Low levels of the Haken exciton potential, bounded by tangent power laws

In the continuum in three dimensions, H = −½∇² + V(r) in atomic units, with V(r) = −(1 + 2(e^(−0.5r) + e^(−r)))/r. A level (n,ℓ) has n radial nodes and angular momentum ℓ. Bound (0,0), (0,1), (1,0), (1,1), (0,3), (2,0), (0,4), (2,1) and (1,3), with errors relative to each level's binding energy.

Bounds are rounded outwards (lower ones down, upper ones up). Errors and gaps come from the printed numbers.

Here V′ = 1/r² + (2 + r)e^(−0.5r)/r² + 2(1 + r)e^(−r)/r² is positive, and V″ = −2/r³ − 0.5(8 + 4r + r²)e^(−0.5r)/r³ − 2(2 + 2r + r²)e^(−r)/r³. If V is a convex function of h(r), each tangent c + a h lies below V and bounds every level from below, by min–max. Concavity gives upper bounds. Any contact radius t is valid. The tables round the best t, and give the tangent's a and c, the level in the potential a h, and the bound that results. Errors are measured from the middle of the node count's intervals, in the last table.

For h = −1/r, rV″ + 2V′ = −0.5e^(−0.5r) − 2e^(−r) is negative, so V is concave in h. Then a = 1 + (2 + t)e^(−0.5t) + (2 + 2t)e^(−t) and c = e^(−0.5t) + 2e^(−t). The Coulomb levels give E ≤ c − 0.5a²/N², with N = n + ℓ + 1. This is best where t³V′ = t + t(2 + t)e^(−0.5t) + 2t(1 + t)e^(−t) equals N².
level | N | t | a | c | level of a h | upper | error
(0,0) | 1 | 0.2 | 4.9556 | 2.542 | −12.279 | −9.73 | 1.1%
(0,1) | 2 | 0.91 | 4.384 | 1.439 | −2.402 | −0.96 | 12%
(1,0) | 2 | 0.91 | 4.384 | 1.439 | −2.402 | −0.96 | 21%
(1,1) | 3 | 7 | 1.286 | 0.0320 | −0.0919 | −0.059 | 65%
(0,3) | 4 | 15.9 | 1.00632 | 0.000353 | −0.031646 | −0.03129 | 1.9%
(2,0) | 3 | 7 | 1.286 | 0.0320 | −0.0919 | −0.059 | 72%
(0,4) | 5 | 25 | 1.00010 | 0.0000037 | −0.0200040 | −0.020000 | 0.13%
(2,1) | 4 | 15.9 | 1.00632 | 0.000353 | −0.031646 | −0.0312 | 48%
(1,3) | 5 | 25 | 1.0001 | 0.000004 | −0.020004 | −0.02000 | 2.2%

From below, V ≥ −5/r gives E ≥ −12.5/N²: −12.50 for (0,0), −3.13 for (0,1), −3.13 for (1,0), −1.39 for (1,1), −0.782 for (0,3), −1.39 for (2,0), −0.500 for (0,4), −0.782 for (2,1) and −0.500 for (1,3).

A validated node count gives the true levels. They are shown with the gap between the best bounds above, the uncertified mean radius, and the local power 1 + rV″/V′ there:
level | E between | envelope gap | ⟨r⟩ | power
(0,0) | −9.838 and −9.837 | 28% | 0.305 | −1.04
(0,1) | −1.086 and −1.085 | 200% | 1.18 | −1.30
(1,0) | −1.212 and −1.211 | 179% | 1.37 | −1.37
(1,1) | −0.1676 and −0.1675 | 794% | 4.41 | −1.84
(0,3) | −0.031893 and −0.031892 | 2350% | 17.3 | −1.03
(2,0) | −0.2103 and −0.2102 | 633% | 4.25 | −1.84
(0,4) | −0.0200255 and −0.0200254 | 2400% | 27.4 | −1.00
(2,1) | −0.06050 and −0.06049 | 1240% | 11.8 | −1.19
(1,3) | −0.020440 and −0.020439 | 2350% | 30.5 | −1.00

Of the eight steps between these levels in order of energy, the envelopes prove (0,0) < (1,0). Concavity in −1/r itself (Baumgartner–Grosse–Martin) puts (1,0) below (0,1), (2,0) below (1,1) and (1,3) below (0,4), in fact by 0.13, 0.043 and 0.00041.